Bounds on the spin states of a ligand-bridged chain of four spin-1/2 ions, with a hole

The cluster has seven orbitals and nine electrons, with model parameters in eV:
- ions A, B, C and D: orbital d₁ at ε = −1; U = 5
- ligands L, M and P: orbital p at ε = 0; no interaction
Each atom has Σ εᵢnᵢ + U Σ nᵢ↑nᵢ↓. The hopping −t Σσ (c†ᵢσ cⱼσ + h.c.) has t = 1.5 for A(d₁)–L(p), B(d₁)–L(p), B(d₁)–M(p), C(d₁)–M(p), C(d₁)–P(p) and D(d₁)–P(p).

E(S) is this finite model's lowest energy with total spin S, measured from −4 eV, the rounded minimum without hopping. Which spin is lowest, and how much of the Hilbert space does a proof need?

Bounds are rounded outwards (lower ones down, upper ones up, after a tiny safety margin that can shift even round values). Differences and percentages come from the printed numbers.

Write n(s) for an atom with n electrons and spin s. The atomic multiplets used below are
- A, B, C and D: 0(0) at 0; 1(1/2) at −1; 2(0) at 3
- L, M and P: 0 for any filling

Sort the states of spin S into classes by the multiplet on each atom, merging classes that differ by a symmetry of the bond pattern. If a state's parts have lengths xₖ, then ⟨H⟩ ≥ Σ fₖxₖ² − 2Σ τₖₗxₖxₗ, where fₖ is class k's atomic energy and τₖₗ, for l < k, is the norm of the hopping between two classes. So this comparison matrix's lowest eigenvalue bounds E(S) from below. The matrix has 136 classes for S = 1/2, 82 classes for S = 3/2 and 12 classes for S = 5/2, of which the table lists the main ones.

class | A L B M C P D | f | τ to earlier rows, S = 1/2 | τ to earlier rows, S = 3/2 | τ to earlier rows, S = 5/2 | x² at the bound, S = 1/2 | true weight
1 | 1(1/2) 2(0) 1(1/2) 1(1/2) 1(1/2) 2(0) 1(1/2) | 0 | – | – | – | 0.120 | 0.161
2 | 1(1/2) 2(0) 1(1/2) 2(0) 1(1/2) 1(1/2) 1(1/2) | 0 | – | – | – | 0.202 | 0.191
3 | 1(1/2) 2(0) 1(1/2) 2(0) 0(0) 2(0) 1(1/2) | 1 | 2.60 to 1, 2.12 to 2 | 2.60 to 1, 2.12 to 2 | no such state | 0.126 | 0.150
4 | 1(1/2) 2(0) 1(1/2) 2(0) 1(1/2) 2(0) 0(0) | 1 | 2.12 to 2 | 2.12 to 2 | no such state | 0.042 | 0.034
5 | 1(1/2) 1(1/2) 2(0) 2(0) 1(1/2) 1(1/2) 1(1/2) | 4 | 1.50 to 2 | 1.50 to 2 | 1.50 to 2 | 0.032 | 0.028
6 | 1(1/2) 2(0) 1(1/2) 1(1/2) 2(0) 1(1/2) 1(1/2) | 4 | 2.12 to 1, 1.50 to 2 | 2.12 to 1, 1.50 to 2 | 2.12 to 1, 1.50 to 2 | 0.067 | 0.070
7 | 1(1/2) 2(0) 2(0) 0(0) 1(1/2) 2(0) 1(1/2) | 4 | 2.60 to 1 | 2.60 to 1 | no such state | 0.017 | 0.022
8 | 1(1/2) 2(0) 2(0) 1(1/2) 1(1/2) 1(1/2) 1(1/2) | 4 | 1.50 to 2 | 1.50 to 2 | 1.50 to 2 | 0.023 | 0.020
9 | 2(0) 0(0) 1(1/2) 2(0) 1(1/2) 2(0) 1(1/2) | 4 | 2.12 to 2 | 2.12 to 2 | no such state | 0.022 | 0.018
10 | 2(0) 1(1/2) 1(1/2) 1(1/2) 1(1/2) 2(0) 1(1/2) | 4 | 2.12 to 1 | 2.12 to 1 | 2.12 to 1 | 0.045 | 0.045
11 | 2(0) 1(1/2) 1(1/2) 2(0) 1(1/2) 1(1/2) 1(1/2) | 4 | 1.50 to 2 | 1.50 to 2 | 1.50 to 2 | 0.037 | 0.031
12 | 1(1/2) 2(0) 0(0) 2(0) 2(0) 1(1/2) 1(1/2) | 5 | 1.50 to 3, 2.12 to 5, 2.12 to 6 | 1.50 to 3, 2.12 to 5, 2.12 to 6 | no such state | 0.025 | 0.025
13 | 2(0) 1(1/2) 0(0) 2(0) 1(1/2) 2(0) 1(1/2) | 5 | 1.50 to 3, 1.50 to 9, 2.12 to 10 | 1.50 to 3, 1.50 to 9, 2.12 to 10 | no such state | 0.015 | 0.015
14 | 2(0) 1(1/2) 1(1/2) 2(0) 0(0) 2(0) 1(1/2) | 5 | 1.50 to 3, 2.12 to 10, 2.12 to 11 | 1.50 to 3, 2.12 to 10, 2.12 to 11 | no such state | 0.025 | 0.024
the rest | … | … | … | … | … | 0.202 | 0.166

With their entries unrounded, the whole matrices' lowest eigenvalues are at least −6.507, −6.219 and −2.334. Next, keep all states below a cut in f. Alone they give an upper bound. Keeping their coupling to the rest, whose own block is replaced by floors from its comparison matrix, gives a lower bound. For S = 1/2 the cuts keep 15, 23, 179, 401 and 487 of 490 states. The last row is a verified diagonalization, and the others took 2.3 s in all.

method | E(1/2) | E(3/2) | E(5/2)
classes by charge alone | ≥ −6.507 | ≥ −6.219 | ≥ −2.334
classes by multiplet | ≥ −6.507 | ≥ −6.219 | ≥ −2.334
cut at 1 eV | [−6.507, 0.001] | [−6.219, 0.001] | [−2.334, 0.001]
cut at 3 eV | [−6.507, −2.990] | [−6.219, −2.990] | [−2.334, 0.001]
cut at 6 eV | [−6.507, −5.167] | [−5.711, −5.093] | [−2.334, −2.022]
cut at 10 eV | [−5.971, −5.817] | [−5.509, −5.483] | [−2.334, −2.333]
cut at 16 eV | [−5.938, −5.931] | [−5.509, −5.508] | [−2.334, −2.333]
all states | [−5.9372, −5.9371] | [−5.5084, −5.5083] | [−2.3334, −2.3333]

For S = 1/2 the multiplet bound misses the last row's upper end by 0.5699 eV, or 9.6% of |E(1/2)|, which measures the gain from hopping. Making the true state's couplings between classes all negative changes nothing, so the slack comes from its parts not attaining the norms and floors. The ground state is a doublet, and the quartet is 428.7 to 428.9 meV higher. Given its upper bound, the rows down to the cut at 6 eV already exclude the other spins shown.

With every hopping scaled, the bound by multiplet and a numerical eigenvector give these brackets.

factor | E(1/2) | E(3/2) | E(5/2) | width/|E(1/2)|
0.25 | [−0.808, −0.739] | [−0.807, −0.731] | [−0.18575, −0.18574] | 9.3%
0.5 | [−2.345, −2.151] | [−2.321, −2.096] | [−0.69706, −0.69705] | 9.0%
1.5 | [−11.530, −10.523] | [−10.689, −9.359] | [−4.37184, −4.37183] | 9.6%
2 | [−16.937, −15.503] | [−15.407, −13.419] | [−6.58346, −6.58345] | 9.2%